Which orbitals give the best lower bound from a few operators: 7 electrons in 6 orbitals of the vinoxy radical with its H4–C1–C2–O dihedral at 120°

The vinoxy radical (C₂H₃O, SMILES [CH2]C=O, with its heavy atoms numbered from the left), turned about its C1–C2 bond so that the dihedral H4–C1–C2–O is 120° (from 0°). Bond lengths in Å: C1–C2 1.41; C2–O 1.23. We keep 7 electrons in 6 localized ROHF/def2-SVP orbitals of the doublet, and freeze the other 16. Filled in the mean field: 1 = σ(C1–C2), 2 = π(C2–O), 3 = p(O). Half filled: 4 = p(C1). Empty: 5 = π*(C2–O), 6 = σ*(C1–C2).

Let a_p and b_p remove an up and a down electron from orbital p, and E_pq = a_p†a_q + b_p†b_q. Then H = Σ h_pq E_pq + ½ Σ (pq|rs) (E_pq E_rs − δ_qr E_ps) is defined by these rounded integrals, with h_pq = h_qp and (pq|rs) = (qp|rs) = (rs|pq). Any others are set to zero. That can drop small repulsion integrals, apart from their mean field, which we add to h. With that and the rounding, this H is only a model of the active space. Energies are in millihartree.
h11 = −3409, h22 = −3186, h33 = −3236, h44 = −2330, h55 = −2773, h66 = −2257, h12 = −1, h13 = 84, h14 = −53, h16 = 153, h23 = −1, h24 = 66, h25 = 168, h34 = −40, h35 = 12, h36 = 43, h45 = −142, h56 = −3
(11|11) = 759, (11|22) = 360, (11|33) = 306, (11|44) = 482, (11|55) = 458, (11|66) = 668, (22|22) = 573, (22|33) = 578, (22|44) = 263, (22|55) = 513, (22|66) = 369, (33|33) = 755, (33|44) = 245, (33|55) = 480, (33|66) = 324, (44|44) = 523, (44|55) = 310, (44|66) = 469, (55|55) = 550, (55|66) = 464, (66|66) = 646
(12|12) = 12, (13|13) = 4, (14|14) = 41, (15|15) = 25, (16|16) = 147, (23|23) = 26, (24|24) = 13, (25|25) = 148, (26|26) = 9, (34|34) = 4, (35|35) = 13, (36|36) = 16, (45|45) = 21, (46|46) = 27, (56|56) = 28
(11|13) = 17, (11|14) = 3, (11|16) = −8, (11|24) = 31, (11|25) = 94, (11|34) = −10, (11|36) = 36, (11|45) = −11, (11|46) = −3, (22|13) = −13, (22|14) = 11, (22|16) = −66, (22|24) = −41, (22|25) = −86, (22|34) = 18, (22|35) = −3, (22|36) = −30, (22|45) = 51, (33|13) = −16, (33|14) = 14, (33|16) = −47, (33|24) = −55, (33|25) = −153, (33|34) = 30, (33|35) = −6, (33|36) = −63, (33|45) = 53, (44|13) = 15, (44|16) = 87, (44|24) = 28, (44|25) = 30, (44|34) = −11, (44|35) = 3, (44|36) = 24, (44|45) = −49, (44|46) = −4, (55|13) = −8, (55|14) = 4, (55|16) = −91, (55|24) = −15, (55|25) = 14, (55|34) = 9, (55|36) = −8, (55|45) = 39, (66|13) = 12, (66|16) = −11, (66|24) = 25, (66|25) = 86, (66|34) = −7, (66|36) = 32, (66|45) = −13, (66|46) = −3
(12|14) = 11, (12|15) = 15, (12|26) = −8, (12|56) = −16, (13|14) = −4, (13|16) = 14, (13|24) = 3, (13|45) = −5, (14|15) = 5, (14|25) = −5, (14|34) = 4, (14|46) = 27, (14|56) = −14, (15|26) = −13, (15|46) = −6, (15|56) = −23, (16|24) = 7, (16|25) = −34, (16|34) = −5, (16|36) = 7, (16|45) = −34, (23|34) = −5, (23|35) = −17, (23|56) = 5, (24|25) = 35, (24|34) = −5, (24|36) = 10, (24|45) = −10, (25|34) = −12, (25|35) = 3, (25|36) = 35, (25|45) = −14, (26|35) = 3, (26|46) = 3, (26|56) = 13, (34|35) = 3, (34|36) = −5, (34|45) = 5, (34|46) = 3, (36|45) = −9, (46|56) = −3

E₀ is the lowest energy of this finite-basis H for 7 electrons with total spin 1/2. ⟨H⟩ is linear in the moments γ_pq = ⟨E_pq⟩ and Γ(pq|rs) = ⟨E_pq E_rs⟩ − δ_qr γ_ps, the spin-free one- and two-electron reduced density matrices (RDMs). As H is real, we can take the state to be real, with γ_pq = γ_qp and Γ(pq|rs) = Γ(rs|pq) = Γ(qp|sr). Minimizing ⟨H⟩ over all values of the moments that meet a chosen set of necessary conditions is a semidefinite program, and gives a lower bound (the variational 2-RDM method, or bootstrap).

Our operators are the excitations E_pq, the triplet excitations M_pq = √6 b_p†a_q, the singlet pairs S_pq = b_q a_p + b_p a_q, the triplet pairs T_pq = √6 a_q a_p, the hole pairs S† and T†, and c_p = √2 a_p and c†. The square roots only clear fractions. Averaging a state over all directions of its spin leaves γ and Γ unchanged, so we always do so, for trial states too. Then γ and Γ determine the averages of our operators' products. Normal ordering gives
⟨M_pq†M_rs⟩ = 3δ_pr γ_qs − Γ(qp|rs) − 2Γ(qs|rp)
⟨S_pq†S_rs⟩ = Γ(pr|qs) + Γ(ps|qr)
⟨T_pq†T_rs⟩ = Γ(pr|qs) − Γ(ps|qr)
For holes, add 2δ_pq w_rs + 2δ_rs w_pq − δ_ps w_rq − δ_rq w_ps to each Γ(pq|rs), where w = δ − γ.

The N-representability conditions that we impose are:
- Sum rules, two for the number of electrons and one for the total spin: Σ γ_pp = 7, Σ_r Γ(pq|rr) = 6γ_pq and Σ Γ(pq|qp) = −12.
- Box bounds: 0 ≤ γ_pp ≤ 2, 0 ≤ Γ(pp|qq) ≤ 4, and any other γ is within ±1 and Γ within ±2.
- ⟨A†A⟩ ≥ 0 for each single operator A above.
- The square O†O has ⟨O†O⟩ ≥ 0 for every real combination O of the operators in a chosen basis, so that their moment matrix ⟨A†B⟩ is positive semidefinite. It has a block for each type of operator, and the constant 1 counts as type E. Complete blocks give the P (S, T), Q (S†, T†) and G (E, M) conditions.

This H is small enough to diagonalize, so we do that first. To make a trial state, we take the main kets of the exact lowest state, and optimize and round their amplitudes. This trial state, which we don't normalize, gives an upper bound. In its kets, pq creates the singlet pair a_p†b_q† + a_q†b_p†, pp creates a_p†b_p†, and a lone p creates a_p†.
ψ = 200|11 22 33 4⟩ − 33|11 33 55 4⟩ − 13|22 33 66 4⟩ + 11|11 33 44 5⟩ − 9|11 33 45 2⟩ − 7|11 33 44 2⟩ − 6|14 22 33 6⟩ − 4|11 33 55 2⟩ + 4|16 22 33 5⟩ − 3|11 25 36 4⟩ − 3|12 33 56 4⟩ − 3|16 22 33 4⟩ + 2|11 22 45 3⟩ − 2|11 25 44 3⟩ + 2|11 36 55 4⟩ − 2|22 33 55 4⟩ + 2|33 55 66 4⟩ + |11 22 36 5⟩ + |11 36 44 2⟩ + |13 22 66 4⟩ + |16 25 33 4⟩ + |16 33 44 2⟩
Its energy is U ≈ −13135.280, and its correlation energy, counted from its first ket, is 44. The orbitals hold 1.99, 1.93, 2.00, 1.00, 0.06 and 0.01 electrons, each rounded separately. By the gap we mean U minus the lower bound, and by a gain or loss a rise or fall of the lower bound. We also solve with complete blocks beforehand, and use that bound and E₀ to judge our progress and decide when to stop.

We start with these operators in the basis:
Complete blocks: E, T†
The bound is then −13195.1.

A complete block is the same condition in any orbitals, but a few operators are not, and nor are the box bounds. We add up to 15 operators in these orbitals, and then start again in atom-centred orbitals that span the same space. To set that budget, we made a first run in each set of orbitals, not shown here. Each could go past 14 operators while its gap was still large, but had to stop once it had 26 or more. They added 15 and 16 respectively. We took the smallest number, but at least 14. At each step we look for single operators or small groups that would rule out the current minimizer, and shortlist them, mainly by cheap estimates that use ψ. We try each candidate by solving again, and keep the one that raises the bound most per operator. Those that we show or work through are picked afterwards: the winner, and a sample that favours large gains and violations. Choices are made before rounding, and ties or very near ties are broken arbitrarily. Gains, losses and computed bounds follow from the rounded gaps, so a very small gain or loss shows as zero. Moments, matrix entries, weights and other diagnostics are each rounded from unrounded values, so they can disagree in the last digits, or show as zero when small. Numbers are computed in floating point unless they are called proved. Proved bounds are rounded outwards, and the windows between them come from the printed numbers, as do percentages. By the minimizer we mean the optimal moments, taken near their analytic centre if they aren't unique.

The dual solution is a certificate: it writes ⟨H⟩ as the bound plus nonnegative terms, such as weighted squares. A term's slack is its value in ψ, so the slacks add up to the gap and show where the bound, or ψ, falls short. In a tight certificate, an operator's square can therefore have a large weight only if the operator nearly annihilates ψ. A certificate's split into squares isn't unique, so squares that we quote in different places can come from different splits. If a square averages to −v at the minimizer, forcing it up to zero should raise the bound by about kv²/2, where k is its stiffness. A new operator often gains more than that, since it allows other squares too. One extra solve gives the stiffness of every square: 1/k = gᵀ(∇²Φ)⁻¹g, where g is the gradient of that average with respect to the independent moments, and Φ = −μ Σ log det is the interior-point solver's barrier, summed over the blocks and scalar inequalities, at the central path's point with μ = gap/200.

Step 1. The gap is 59.8. We try 12 candidates, and show 8.
(a) The minimizer has Γ(25|25) = −0.59 (−0.32 in ψ; coefficient 148 in ⟨H⟩, counting every term with this moment), Γ(55|55) = 0 (0.05 in ψ) and Γ(22|22) = 1.78. For O = S55 + 0.3 S22,
⟨O†O⟩ = 2Γ(55|55) + 0.18Γ(22|22) + 1.2Γ(25|25) = 0.00 + 0.32 − 0.71 = −0.39, against 0.074 in ψ.
Adding S22 and S55 would give the enlarged matrix the lowest eigenvalue −0.36, whose eigenvector's square has stiffness 95, which suggests a gain of 6.2. They gain 7.1.
(b) The minimizer has Γ(25|25) = −0.59 (−0.32 in ψ; coefficient 148 in ⟨H⟩) and Γ(22|55) = 0.16 (0.01 in ψ). For A = M25 and B = M52,
⟨A†A⟩ = 3γ55 − 2Γ(22|55) − Γ(25|52) = 0
⟨A†B⟩ = −3Γ(25|25) = 1.77, ⟨B†B⟩ = 3γ22 − 2Γ(22|55) − Γ(25|52) = 5.27
So O = A − 0.3B has ⟨O†O⟩ = −0.59, against 0.13 in ψ.
Adding M25 and M52 would give eigenvalue −0.54 and stiffness 42, so we expect 6.1. They gain 11.5.
(c) The minimizer has γ22 = 1.89 and γ55 = 0.13. For O = S22† + 0.3 S55†,
⟨O†O⟩ = [4 − 4γ22 + 2Γ(22|22)] + 0.09[4 − 4γ55 + 2Γ(55|55)] + 1.2Γ(25|25) = 0.00 + 0.31 − 0.71 = −0.40, against 0.083 in ψ.
Adding S22† and S55† would give eigenvalue −0.36 and stiffness 130, so we expect 8.4. They gain 11.6.
Gains from other candidates: M16, M45 and M61 → 9.7; M16 and M61 → 9.3; S22, S44 and S55 → 9.5; S11† and S44† → 3.0; S22†, S33† and S55† → 13.1.
We keep S22† and S55†. To see why S22† and S55† go together, note that S22†|11 33 55 4⟩ = S55†|11 22 33 4⟩. These kets have amplitudes −33 and 200 in ψ, so they cancel in S22† + 0.17 S55†. Its square averages to 0.013 in ψ, against 0.12 for S22† alone. The new certificate has S55† in the square of S22† + 0.21 S55†, with weight 48, and its cross terms with S55† supply 40 of the coefficient 148 of Γ(25|25) in ⟨H⟩.

Step 2. The gap is 48.2. We try 23 candidates, and show 6.
Slack in each block or other part of the certificate, leaving out any that rounds to zero: single operators 5.2, E 40.7, S† 1.0, T† 1.3.
Terms with most slack, taking at most one from each block: the square of E25 − 0.9 E16 + 0.84 E11 − 2.84 + … with weight 140 has 9; the square of M16 with weight 93 has 2.7.
The off-diagonal moments that lower the minimizer's energy most, relative to ψ, are Γ(16|16) = −0.30 (−0.13 in ψ; coefficient 147 in ⟨H⟩), γ45 = 0.10 (0.01 in ψ; coefficient −284 in ⟨H⟩) and γ25 = −0.01 (0.03 in ψ; coefficient 336 in ⟨H⟩).
add | lowest eigenvector of the enlarged matrix | eigenvalue −v | eigenvector's square in ψ | k | kv²/2 | gain
M16, M61 | M16 − 0.2 M61 | −0.14 | 0.050 | 640 | 6.3 | 9.4
S11, S66 | S66 + 0.2 S11 | −0.080 | 0.031 | 730 | 2.3 | 4.5
S11† | 0.8 S11† + 0.6 S22† + 0.2 S55† | −0.17 | 0.060 | 80 | 1.2 | 1.5
S11†, S44† | 0.6 S44† + 0.6 S11† + 0.4 S22† + 0.2 S55† | −0.51 | 0.074 | 31 | 4.0 | 5.6
S11†, S44†, S66† | 0.7 S11† + 0.6 S44† + 0.4 S22† + 0.2 S55† + … | −0.60 | 0.10 | 30 | 5.4 | 11.9
S44† | 0.7 S44† + 0.7 S22† + 0.2 S55† | −0.20 | 0.040 | 19 | 0.4 | 0.9
We keep M16 and M61. Note that M16|22 33 66 4⟩ = −M61|11 22 33 4⟩. These kets have amplitudes −13 and 200 in ψ, so they cancel in M16 − 0.065 M61. Its square averages to 0.0043 in ψ, against 0.029 for M16 alone. The new certificate has M61 in the square of M16 − 0.09 M61, with weight 121, and its cross terms with M61 supply 66 of the coefficient 147 of Γ(16|16) in ⟨H⟩.

Step 3. The gap is 38.8. We try 30 candidates, and show 8.
(a) The minimizer has Γ(14|14) = −0.16 (0.00 in ψ; coefficient 41 in ⟨H⟩). For A = S11† and B = S44†,
⟨A†A⟩ = 4 − 4γ11 + 2Γ(11|11) = 0.02
⟨A†B⟩ = 2Γ(14|14) = −0.32, ⟨B†B⟩ = 4 − 4γ44 + 2Γ(44|44) = 0
So O = A + B has ⟨O†O⟩ = −0.62, against 0.022 in ψ.
Adding S11† and S44† would give eigenvalue −0.48 and stiffness 31, so we expect 3.6. They gain 5.0, and separately they gain 1.1 and 0.8.
(b) The minimizer has Γ(45|45) = −0.17 (0.00 in ψ; coefficient 21 in ⟨H⟩), Γ(44|44) = 0.03 and Γ(55|55) = 0.01. For O = S55 + 0.9 S44,
⟨O†O⟩ = 2Γ(55|55) + 1.62Γ(44|44) + 3.6Γ(45|45) = 0.02 + 0.05 − 0.61 = −0.54, against 0.13 in ψ.
Adding S44 and S55 would give eigenvalue −0.29 and stiffness 27, so we expect 1.1. They gain 1.5.
(c) The minimizer has γ25 = −0.01 (0.03 in ψ; coefficient 336 in ⟨H⟩) and Γ(22|22) = 1.88 (1.93 in ψ). For A = S22†, B = S25† and C = S55†,
⟨A†A⟩ = 4 − 4γ22 + 2Γ(22|22) = 0.153
⟨A†B⟩ = −2γ25 + 2Γ(22|25) = 0.098, ⟨B†B⟩ = 2 − γ22 − γ55 + Γ(22|55) + Γ(25|52) = 0.09
⟨A†C⟩ = 2Γ(25|25) = −0.74, ⟨B†C⟩ = −2γ25 + 2Γ(25|55) = −0.07, ⟨C†C⟩ = 4 − 4γ55 + 2Γ(55|55) = 3.54
So O = A − 0.6B + 0.2C has ⟨O†O⟩ = −0.070, against 0.018 in ψ.
Adding S25† would give eigenvalue −0.049 and stiffness 760, so we expect 0.9. It gains 1.7.
Gains from other candidates: M44 → 1.0; S11† → 1.1; S11†, S44† and S66† → 5.9; S33† → 1.4; S44† → 0.8.
We keep S11† and S44†. Since S11† puts an electron into the nearly full σ(C1–C2), it nearly annihilates ψ, and its square averages to only 0.017 there. The new certificate has S11† in the square of S44† + 0.75 S22† + 0.44 S11† + 0.24 S55†, with weight 18, and its cross terms with S11† supply 33 of the coefficient 41 of Γ(14|14) in ⟨H⟩.

Step 4. The gap is 33.8. We try 30 candidates, and show 11.
Slack by part: single operators 2.1, E 27.9, M 0.9, S† 1.8, T† 1.1.
(a) The minimizer has Γ(14|64) = 0.013 (0.000 in ψ; coefficient 54 in ⟨H⟩) and γ44 = 1.010 (1.003 in ψ). For A = S16† and B = S44†,
⟨A†A⟩ = 2 − γ11 − γ66 + Γ(11|66) + Γ(16|61) = 0.014
⟨A†B⟩ = 2Γ(14|64) = 0.026, ⟨B†B⟩ = 4 − 4γ44 + 2Γ(44|44) = 0.016
So O = A − B has ⟨O†O⟩ = −0.022, against 0.0078 in ψ.
Adding S16† would give eigenvalue −0.020 and stiffness 940, so we expect 0.2. It gains 0.4.
(b) The minimizer has Γ(22|22) = 1.89 (1.93 in ψ) and Γ(25|25) = −0.37 (−0.32 in ψ; coefficient 148 in ⟨H⟩). For A = S22†, B = S45† and C = S55†,
⟨A†A⟩ = 4 − 4γ22 + 2Γ(22|22) = 0.150
⟨A†B⟩ = 2Γ(24|25) = −0.19, ⟨B†B⟩ = 2 − γ44 − γ55 + Γ(44|55) + Γ(45|54) = 0.94
⟨A†C⟩ = 2Γ(25|25) = −0.73, ⟨B†C⟩ = −2γ45 + 2Γ(45|55) = −0.18, ⟨C†C⟩ = 4 − 4γ55 + 2Γ(55|55) = 3.56
So O = A + 0.2B + 0.2C has ⟨O†O⟩ = −0.052, against 0.014 in ψ.
Adding S45† would give eigenvalue −0.085 and stiffness 250, so we expect 0.9. It gains 1.9.
(c) The minimizer has Γ(35|35) = −0.16 (0.00 in ψ; coefficient 13 in ⟨H⟩), Γ(23|23) = −0.040 (0.00 in ψ; coefficient 26 in ⟨H⟩), Γ(33|33) = 1.94 (2.00 in ψ), γ22 = 1.906, γ33 = 1.969, γ55 = 0.12, Γ(22|22) = 1.89, Γ(25|25) = −0.37 and Γ(55|55) = 0.01. For O = S33† + 0.9 S22† + 0.3 S55†,
⟨O†O⟩ = [4 − 4γ33 + 2Γ(33|33)] + 0.81[4 − 4γ22 + 2Γ(22|22)] + 0.09[4 − 4γ55 + 2Γ(55|55)] + 3.6Γ(23|23) + 1.2Γ(35|35) + 1.08Γ(25|25) = 0.00 + 0.13 + 0.32 − 0.14 − 0.19 − 0.40 = −0.28, against 0.10 in ψ.
Adding S33† would give eigenvalue −0.18 and stiffness 40, so we expect 0.6. It gains 1.4.
Gains from other candidates: M24 → 0.3; M44 → 1.7; M55 → 0.3; S22, S44 and S55 → 2.3; S44, S55 and S66 → 1.7; S12† → 0.0; S25† → 1.6; S66† → 0.9.
We keep S45†, which puts a singlet pair into p(C1) and π*(C2–O).

Step 5. The gap is 31.9. We try 30 candidates, and show 7.
Terms with most slack: the square of E25 + 0.93 E11 + 0.84 E66 − 3.24 + … with weight 162 has 8.
(a) The minimizer has Γ(22|55) = 0.10 (0.01 in ψ) and Γ(25|25) = −0.38 (−0.32 in ψ; coefficient 148 in ⟨H⟩). For A = M25, B = M16, C = M52 and D = M44,
⟨A†A⟩ = 3γ55 − 2Γ(22|55) − Γ(25|52) = 0.15
⟨A†B⟩ = −2Γ(12|56) − Γ(16|52) = 0.01, ⟨B†B⟩ = 3γ66 − 2Γ(11|66) − Γ(16|61) = 0.05
⟨A†C⟩ = −3Γ(25|25) = 1.14, ⟨B†C⟩ = −2Γ(15|26) − Γ(16|25) = −0.36, ⟨C†C⟩ = 3γ22 − 2Γ(22|55) − Γ(25|52) = 5.53
⟨A†D⟩ = −2Γ(24|45) − Γ(25|44) = −0.16, ⟨B†D⟩ = −2Γ(14|46) − Γ(16|44) = 0.30, ⟨C†D⟩ = −2Γ(24|45) − Γ(25|44) = −0.16, ⟨D†D⟩ = 3γ44 − 3Γ(44|44) = 2.95
So O = A − 0.7B − 0.2C + 0.1D has ⟨O†O⟩ = −0.21, against 0.041 in ψ.
Adding M25, M44 and M52 would give eigenvalue −0.20 and stiffness 88, so we expect 1.8. They gain 4.1, and separately they gain 0.3, 1.7 and 0.9.
(b) The minimizer has Γ(14|46) = −0.15 (−0.05 in ψ; coefficient 54 in ⟨H⟩) and Γ(16|16) = −0.17 (−0.13 in ψ; coefficient 147 in ⟨H⟩). For A = M16, B = M44 and C = M61,
⟨A†A⟩ = 3γ66 − 2Γ(11|66) − Γ(16|61) = 0.046
⟨A†B⟩ = −2Γ(14|46) − Γ(16|44) = 0.30, ⟨B†B⟩ = 3γ44 − 3Γ(44|44) = 2.95
⟨A†C⟩ = −3Γ(16|16) = 0.52, ⟨B†C⟩ = −2Γ(14|46) − Γ(16|44) = 0.30, ⟨C†C⟩ = 3γ11 − 2Γ(11|66) − Γ(16|61) = 5.92
So O = A − 0.1B − 0.1C has ⟨O†O⟩ = −0.023, against 0.025 in ψ.
Adding M44 would give eigenvalue −0.025 and stiffness 3300, so we expect 1.0. It gains 1.7.
Gains from other candidates: S24† → 1.1; S25† → 1.4; S33† → 1.5; S35† → 0.3; S66† → 1.0.
We keep M44, which flips the spin in p(C1).

In tables, O combines the new operators, and perhaps some already in the basis, so that its square has a negative average at the minimizer.

Steps 6 to 11, showing only what we keep:
step | gap | add | O | ⟨O†O⟩ | in ψ | gain
6 | 30.2 | S33† | S33† + 0.8 S22† + 0.3 S55† | −0.26 | 0.12 | 1.5
7 | 28.74 | S25† | S22† − 0.9 S25† + 0.9 S33† + 0.2 S55† | −0.12 | 0.020 | 1.77
8 | 26.97 | S24† | S24† − 0.9 S22† − 0.2 S55† | −0.26 | 0.059 | 1.90
9 | 25.07 | S66† | S33† + 0.6 S11† + 0.1 S66† | −0.039 | 0.015 | 1.59
10 | 23.48 | M52 | M16 + 0.1 M52 − 0.1 M61 | −0.024 | 0.053 | 1.75
11 | 21.73 | M25, M36 | M25 + 0.9 M36 − 0.2 M52 | −0.28 | 0.025 | 2.80

With 15 operators added, the bound is −13154.21 and the gap is 18.93.

The sum-of-squares certificate for the conditions that we chose, rounded to rational numbers and verified in exact arithmetic, proves E₀ ≥ −13154.22. These are some of its main squares:
weight | operator | slack
485 | E16 + 0.24 E44 − 0.1 E25 − 0.32 + … | 1.1
324 | E11 + 0.96 E66 + 0.78 E44 − 3.48 + … | 2.0
82 | E25 + 0.68 E55 + 0.47 E22 − 1.1 + … | 1.0
Since E16 puts an electron into the nearly full σ(C1–C2), it nearly annihilates ψ, and its square averages to only 0.011 there.

With the trial state, we have proved −13154.22 ≤ E₀ ≤ −13135.28, a window of 18.94, or 43% of ψ's correlation energy. Our earlier diagonalization gave E₀ ≈ −13136.57, so the lower bound is off by 17.65 and the upper by 1.29.

Now take atom-centred orbitals. In terms of the first set of orbitals χ, they are:
1 = sp(C1→C2) ≈ 0.71χ1 + 0.09χ3 + 0.70χ6
2 = sp(C2→C1) ≈ 0.71χ1 − 0.09χ3 − 0.70χ6
3 = p(C2) ≈ 0.58χ2 + 0.11χ4 + 0.81χ5
4 = p(O) ≈ 0.81χ2 − 0.17χ4 − 0.56χ5
5 = p′(O) ≈ 0.99χ3 − 0.13χ6
6 = p(C1) ≈ 0.07χ2 + 0.98χ4 − 0.19χ5
The integrals are rounded afresh, so E₀ may change a little:
h11 = −2674, h22 = −3000, h33 = −2766, h44 = −3231, h55 = −3231, h66 = −2293, h12 = −573, h13 = −2, h14 = 1, h15 = −18, h16 = −44, h23 = 1, h24 = −2, h25 = 104, h26 = −40, h34 = −120, h35 = −2, h36 = −49, h46 = −4, h56 = 2
(11|11) = 822, (11|22) = 540, (11|33) = 399, (11|44) = 253, (11|55) = 257, (11|66) = 578, (22|22) = 851, (22|33) = 633, (22|44) = 351, (22|55) = 357, (22|66) = 387, (33|33) = 636, (33|44) = 374, (33|55) = 367, (33|66) = 315, (44|44) = 804, (44|55) = 712, (44|66) = 224, (55|55) = 777, (55|66) = 227, (66|66) = 549
(12|12) = 18, (13|13) = 3, (16|16) = 64, (23|23) = 68, (25|25) = 5, (26|26) = 5, (34|34) = 7, (35|35) = 2, (36|36) = 2, (45|45) = 39
(11|12) = 28, (11|16) = −4, (11|25) = 15, (11|26) = 4, (11|34) = −10, (11|46) = 5, (11|56) = 2, (22|12) = 26, (22|15) = 5, (22|25) = 24, (22|26) = 6, (22|34) = −17, (22|56) = −2, (33|15) = 4, (33|25) = 7, (33|26) = 3, (33|34) = −8, (33|36) = −7, (44|12) = −4, (44|15) = −9, (44|16) = 12, (44|25) = −2, (44|26) = 8, (44|34) = −13, (44|36) = −5, (44|46) = 4, (44|56) = 6, (55|12) = −4, (55|15) = −10, (55|16) = 13, (55|25) = −3, (55|26) = 9, (55|34) = −11, (55|36) = −4, (55|46) = 4, (55|56) = 6, (66|12) = 5, (66|15) = −2, (66|16) = −4, (66|25) = 7, (66|26) = 3, (66|34) = −6, (66|36) = −2, (66|46) = 4, (66|56) = 3
(12|25) = 3, (12|36) = 3, (13|16) = 3, (13|23) = 2, (13|26) = 2, (16|23) = 11, (16|25) = −3, (16|26) = 6, (16|34) = 2, (23|24) = −6, (23|26) = 5, (23|35) = 3, (23|36) = 2, (23|45) = −3, (25|34) = −4

As before, we first diagonalize H, solve with complete blocks, and make a trial state:
ψ = 50|12 44 55 6⟩ + 49|12 34 55 6⟩ + 44|22 44 55 6⟩ + 42|11 34 55 6⟩ + 41|11 44 55 6⟩ + 40|22 34 55 6⟩ + 21|12 33 55 6⟩ + 19|11 33 55 6⟩ + 17|22 33 55 6⟩ − 13|11 33 55 4⟩ + 13|11 44 55 3⟩ + 12|12 44 55 3⟩ + 12|15 22 44 6⟩ − 11|11 25 44 6⟩ − 11|12 33 55 4⟩ + 9|22 44 55 3⟩ + 8|15 22 34 6⟩ − 8|22 33 55 4⟩ − 7|11 25 34 6⟩ − 7|22 55 66 4⟩ − 6|12 55 66 4⟩ − 4|11 55 66 4⟩ − 4|12 36 55 4⟩ + 4|12 44 66 5⟩ + 4|22 44 66 5⟩ − 3|11 25 44 3⟩ − 3|11 36 55 4⟩ + 3|11 44 66 5⟩ + 3|15 22 44 3⟩ + 3|16 34 55 2⟩ + 3|16 44 55 2⟩ − 3|22 36 55 4⟩ + 2|11 25 33 4⟩ − 2|11 25 33 6⟩ + 2|12 34 66 5⟩ − 2|12 55 66 3⟩ + 2|14 23 55 6⟩ − 2|15 22 33 4⟩ + 2|15 22 33 6⟩ + 2|22 34 66 5⟩ − 2|22 55 66 3⟩ + |11 34 66 5⟩ − |11 44 56 3⟩ − |12 44 56 3⟩
Its energy is U ≈ −13131.020, and its correlation energy, counted from the determinant of its most occupied natural orbitals, is 45. The orbitals hold 1.03, 1.01, 0.76, 1.27, 1.96 and 0.97 electrons.

With the same starting basis, the bound is −13241.8.

Step 1. The gap is 110.8. We try 12 candidates, and show 7.
Slack by part: single operators 19, E 92.
Terms with most slack: the square of E22 + 0.89 E33 + 0.52 E66 − 2.28 + … with weight 217 has 25; the square of T12 with weight 123 has 14.
(a) The minimizer has Γ(12|25) = −0.56 (−0.27 in ψ; coefficient 6 in ⟨H⟩), Γ(12|21) = 0.70 (0.50 in ψ; coefficient 18 in ⟨H⟩), Γ(15|22) = 0.48 (0.27 in ψ; coefficient 10 in ⟨H⟩), Γ(11|22) = 0.70, Γ(22|55) = 1.68 and Γ(25|52) = −0.71. For O = T12 + 0.4 T25,
⟨O†O⟩ = [Γ(11|22) − Γ(12|21)] + 0.16[Γ(22|55) − Γ(25|52)] + 0.8[Γ(12|25) − Γ(15|22)] = 0.00 + 0.38 − 0.83 = −0.45, against 0.15 in ψ.
Adding T12 and T25 would give eigenvalue −0.38 and stiffness 240, so we expect 17. They gain 28.1.
(b) The minimizer has Γ(34|34) = −0.24 (0.25 in ψ; coefficient 7 in ⟨H⟩), Γ(33|33) = 0.07, Γ(33|34) = 0.30, Γ(33|44) = 0.95, Γ(34|43) = 0.36, Γ(34|44) = 0.57 and Γ(44|44) = 0.70. For O = S33 − 0.7 S34 + 0.6 S44,
⟨O†O⟩ = 2Γ(33|33) + 0.49[Γ(33|44) + Γ(34|43)] + 0.72Γ(44|44) − 2.8Γ(33|34) + 2.4Γ(34|34) − 1.68Γ(34|44) = 0.14 + 0.64 + 0.50 − 0.84 − 0.58 − 0.96 = −1.10, against 0.17 in ψ.
Adding S33, S34 and S44 would give eigenvalue −0.59 and stiffness 110, so we expect 19. They gain 15.9.
(c) The minimizer has Γ(12|51) = 0.59 (0.28 in ψ; coefficient 0 in ⟨H⟩), Γ(11|25) = −0.47 (−0.26 in ψ; coefficient 30 in ⟨H⟩), Γ(11|55) = 1.74 and Γ(15|51) = −0.74. For O = T12 + 0.4 T15,
⟨O†O⟩ = [Γ(11|22) − Γ(12|21)] + 0.16[Γ(11|55) − Γ(15|51)] + 0.8[Γ(11|25) − Γ(12|51)] = 0.00 + 0.40 − 0.85 = −0.45, against 0.15 in ψ.
Adding T12 and T15 would give eigenvalue −0.39 and stiffness 230, so we expect 17. They gain 28.8.
Gains from other candidates: M21 and M22 → 17.9; M33, M34 and M43 → 10.5; M34, M43 and M44 → 9.2; S33†, S34† and S44† → 18.8.
We keep T12 and T15. Note that T12|15 22 34 6⟩ = −T15|12 34 55 6⟩. These kets have amplitudes 8 and 49 in ψ, so they cancel in T12 + 0.16 T15. Its square averages to 0.015 in ψ, against 0.11 for T12 alone. The new certificate has T15 in the square of T12 + 0.21 T15, with weight 130.

Step 2. The gap is 82.0. We try 17 candidates, and show 5.
Terms with most slack: the square of E22 + 0.9 E33 + 0.44 E66 − 2.03 + … with weight 228 has 24.
(a) The minimizer has Γ(34|34) = −0.27 (0.25 in ψ; coefficient 7 in ⟨H⟩). For A = S44†, B = S33† and C = S34†,
⟨A†A⟩ = 4 − 4γ44 + 2Γ(44|44) = 0.01
⟨A†B⟩ = 2Γ(34|34) = −0.53, ⟨B†B⟩ = 4 − 4γ33 + 2Γ(33|33) = 1.06
⟨A†C⟩ = −2γ34 + 2Γ(34|44) = −0.48, ⟨B†C⟩ = −2γ34 + 2Γ(33|34) = −1.14, ⟨C†C⟩ = 2 − γ33 − γ44 + Γ(33|44) + Γ(34|43) = 1.41
So O = A + 0.7B + 0.6C has ⟨O†O⟩ = −1.2, against 0.35 in ψ.
Adding S33†, S34† and S44† would give eigenvalue −0.67 and stiffness 81, so we expect 18. They gain 21.9.
(b) The minimizer has Γ(34|34) = −0.27 (0.25 in ψ; coefficient 7 in ⟨H⟩), γ33 = 0.75, γ34 = 0.82, γ44 = 1.29, Γ(33|33) = 0.03, Γ(33|34) = 0.25, Γ(33|44) = 0.80 and Γ(34|43) = 0.65. For O = M43 − 0.7 M34 + 0.6 M33,
⟨O†O⟩ = [3γ33 − 2Γ(33|44) − Γ(34|43)] + 0.49[3γ44 − 2Γ(33|44) − Γ(34|43)] + 0.36[3γ33 − 3Γ(33|33)] + 4.2Γ(34|34) − 3.6Γ(33|34) − 0.84[3γ34 − 3Γ(33|34)] = 0.00 + 0.79 + 0.78 − 1.13 − 0.90 − 1.44 = −1.90, against 0.56 in ψ.
Adding M33, M34 and M43 would give eigenvalue −1.0 and stiffness 28, so we expect 14. They gain 21.1.
Gains from other candidates: M34, M43 and M44 → 20.1; S33, S34 and S44 → 13.7; S34† and S44† → 7.2.
We keep S33†, S34† and S44†. The operator S33† + 1.3 S34† puts an electron into the bonding combination of p(C2) and p(O), φ3 + 1.3φ4 (where φ_p is orbital p), which already holds 1.93 electrons. So its square averages to only 0.13 in ψ, against 1.3 for S33† alone. The new certificate has S33† in the square of S44† + 0.64 S34† + 0.37 S33†, with weight 41, and its cross terms with S33† supply −39 of the coefficient −240 of γ34 in ⟨H⟩.

Step 3. The gap is 60.1. We try 31 candidates, and show 7.
Terms with most slack: the square of E11 − 0.96 E22 − 0.68 E12 + 0.58 E21 + … with weight 128 has 15.
(a) The minimizer has Γ(12|12) = 0.20 (0.42 in ψ; coefficient 18 in ⟨H⟩), Γ(11|22) = 0.72 (0.62 in ψ), γ11 = 1.01, γ12 = 0.95, γ22 = 1.024, Γ(12|21) = 0.60, Γ(12|22) = 0.484 and Γ(22|22) = 0.36. For O = M22 + 0.8 M12 − 0.7 M21,
⟨O†O⟩ = [3γ22 − 3Γ(22|22)] + 0.64[3γ22 − 2Γ(11|22) − Γ(12|21)] + 0.49[3γ11 − 2Γ(11|22) − Γ(12|21)] − 4.8Γ(12|22) − 1.4[3γ12 − 3Γ(12|22)] + 3.36Γ(12|12) = 1.99 + 0.66 + 0.49 − 2.32 − 1.96 + 0.67 = −0.47, against 0.20 in ψ.
Adding M12, M21 and M22 would give eigenvalue −0.23 and stiffness 230, so we expect 6.1. They gain 10.9.
(b) The minimizer has γ66 = 1.037 (0.97 in ψ), Γ(46|46) = −0.077 (0.00 in ψ; coefficient 0 in ⟨H⟩), γ44 = 1.302, Γ(44|44) = 0.685 and Γ(66|66) = 0.105. For O = S66† + 0.7 S44†,
⟨O†O⟩ = [4 − 4γ66 + 2Γ(66|66)] + 0.49[4 − 4γ44 + 2Γ(44|44)] + 2.8Γ(46|46) = 0.062 + 0.079 − 0.216 = −0.075, against 0.24 in ψ.
Adding S66† would give eigenvalue −0.11 and stiffness 38, so we expect 0.2. It gains 0.3.
(c) The minimizer has γ11 = 1.013, Γ(11|11) = 0.35 and Γ(11|12) = 0.480. For O = M11 + 0.8 M21 − 0.7 M12,
⟨O†O⟩ = [3γ11 − 3Γ(11|11)] + 0.64[3γ11 − 2Γ(11|22) − Γ(12|21)] + 0.49[3γ22 − 2Γ(11|22) − Γ(12|21)] − 4.8Γ(11|12) − 1.4[3γ12 − 3Γ(11|12)] + 3.36Γ(12|12) = 1.99 + 0.64 + 0.51 − 2.30 − 1.97 + 0.67 = −0.46, against 0.21 in ψ.
Adding M11, M12 and M21 would give eigenvalue −0.22 and stiffness 220, so we expect 5.3. They gain 9.5.
Gains from other candidates: M33 and M43 → 1.9; M45, M53 and M54 → 2.6; S11† → 0.4; S55† → 5.8.
We keep S55†, which puts a singlet pair into p′(O). The new certificate has S55† in the square of S55† + 0.12 S44† + 0.08 S34† + 0.05 S33†, with weight 118.

Step 4. The gap is 54.3. We try 30 candidates, and show 7.
(a) The minimizer has Γ(34|55) = 1.55 (1.71 in ψ; coefficient −22 in ⟨H⟩) and Γ(44|55) = 2.38 (2.49 in ψ). For A = S45† and B = S35†,
⟨A†A⟩ = 2 − γ44 − γ55 + Γ(44|55) + Γ(45|54) = 0
⟨A†B⟩ = −γ34 + Γ(34|55) + Γ(35|54) = −0.15, ⟨B†B⟩ = 2 − γ33 − γ55 + Γ(33|55) + Γ(35|53) = 0.05
So O = A + 0.8B has ⟨O†O⟩ = −0.21, against 0.003 in ψ.
Adding S35† and S45† would give eigenvalue −0.12 and stiffness 680, so we expect 4.9. They gain 5.8, and separately they gain 0.0 and 0.0.
(b) The minimizer has Γ(12|12) = 0.20 (0.42 in ψ; coefficient 18 in ⟨H⟩). For A = M12, B = M21, C = M11 and D = M22,
⟨A†A⟩ = 3γ22 − 2Γ(11|22) − Γ(12|21) = 1.03
⟨A†B⟩ = −3Γ(12|12) = −0.60, ⟨B†B⟩ = 3γ11 − 2Γ(11|22) − Γ(12|21) = 0.99
⟨A†C⟩ = 3γ12 − 3Γ(11|12) = 1.40, ⟨B†C⟩ = −3Γ(11|12) = −1.44, ⟨C†C⟩ = 3γ11 − 3Γ(11|11) = 2.00
⟨A†D⟩ = −3Γ(12|22) = −1.46, ⟨B†D⟩ = 3γ12 − 3Γ(12|22) = 1.38, ⟨C†D⟩ = −Γ(11|22) − 2Γ(12|21) = −1.92, ⟨D†D⟩ = 3γ22 − 3Γ(22|22) = 1.98
So O = A − B − 0.7C + 0.7D has ⟨O†O⟩ = −0.90, against 0.23 in ψ.
Adding M11, M12, M21 and M22 would give eigenvalue −0.31 and stiffness 180, so we expect 8.6. They gain 16.5.
Gains from other candidates: M11, M12 and M21 → 9.3; M12, M21 and M22 → 10.6; S12†, S22† and S66† → 6.4; S15† → 0.5; S66† → 0.3.
We keep M11, M12, M21 and M22. The operator M11 + M21 puts an electron into the bonding combination of sp(C1→C2) and sp(C2→C1), φ1 + φ2, which already holds 1.99 electrons. So its square averages to only 0.036 in ψ, against 1.7 for M11 alone. The new certificate has M11 in the square of M21 − 0.97 M12 − 0.9 M22 + 0.76 M11, with weight 35.

Steps 5 and 6, showing only what we keep:
step | gap | add | O | ⟨O†O⟩ | in ψ | gain
5 | 37.8 | S12†, S22†, S36†, S66† | S66† + 0.7 S22† + 0.5 S12† + 0.3 S36† | −0.65 | 0.042 | 9.3
6 | 28.54 | M43 | M21 + 0.8 M11 − 0.7 M43 | −0.19 | 0.19 | 2.66

With 15 operators added, the bound is −13156.90 and the gap is 25.88.

The sum-of-squares certificate for the conditions that we chose, rounded to rational numbers and verified in exact arithmetic, proves E₀ ≥ −13156.90. These are some of its main squares:
weight | operator | slack
447 | E11 + 0.58 E66 + 0.34 E21 − 2.1 + … | 1.6
318 | E22 + 0.46 E33 − 0.42 E21 − 1.43 + … | 1.3
41 | M12 + 0.92 M22 − 0.85 M21 − 0.65 M11 + … | 0.9

With the trial state, we have proved −13156.90 ≤ E₀ ≤ −13131.02, a window of 25.88, or 58% of ψ's correlation energy. Our earlier diagonalization gave E₀ ≈ −13133.57, so the lower bound is off by 23.33 and the upper by 2.55.

Each set of orbitals has its own trial state, and complete blocks would leave them gaps of 9.31 and 10.70. So to compare them, we give how far each gap is above that:
operators added, at most | localized orbitals | atom-centred orbitals
0 | 50.5 | 100.1
3 | 38.9 | 71.3
6 | 24.5 | 43.6
9 | 19.43 | 43.6
12 | 14.17 | 27.1
15 | 9.62 | 15.18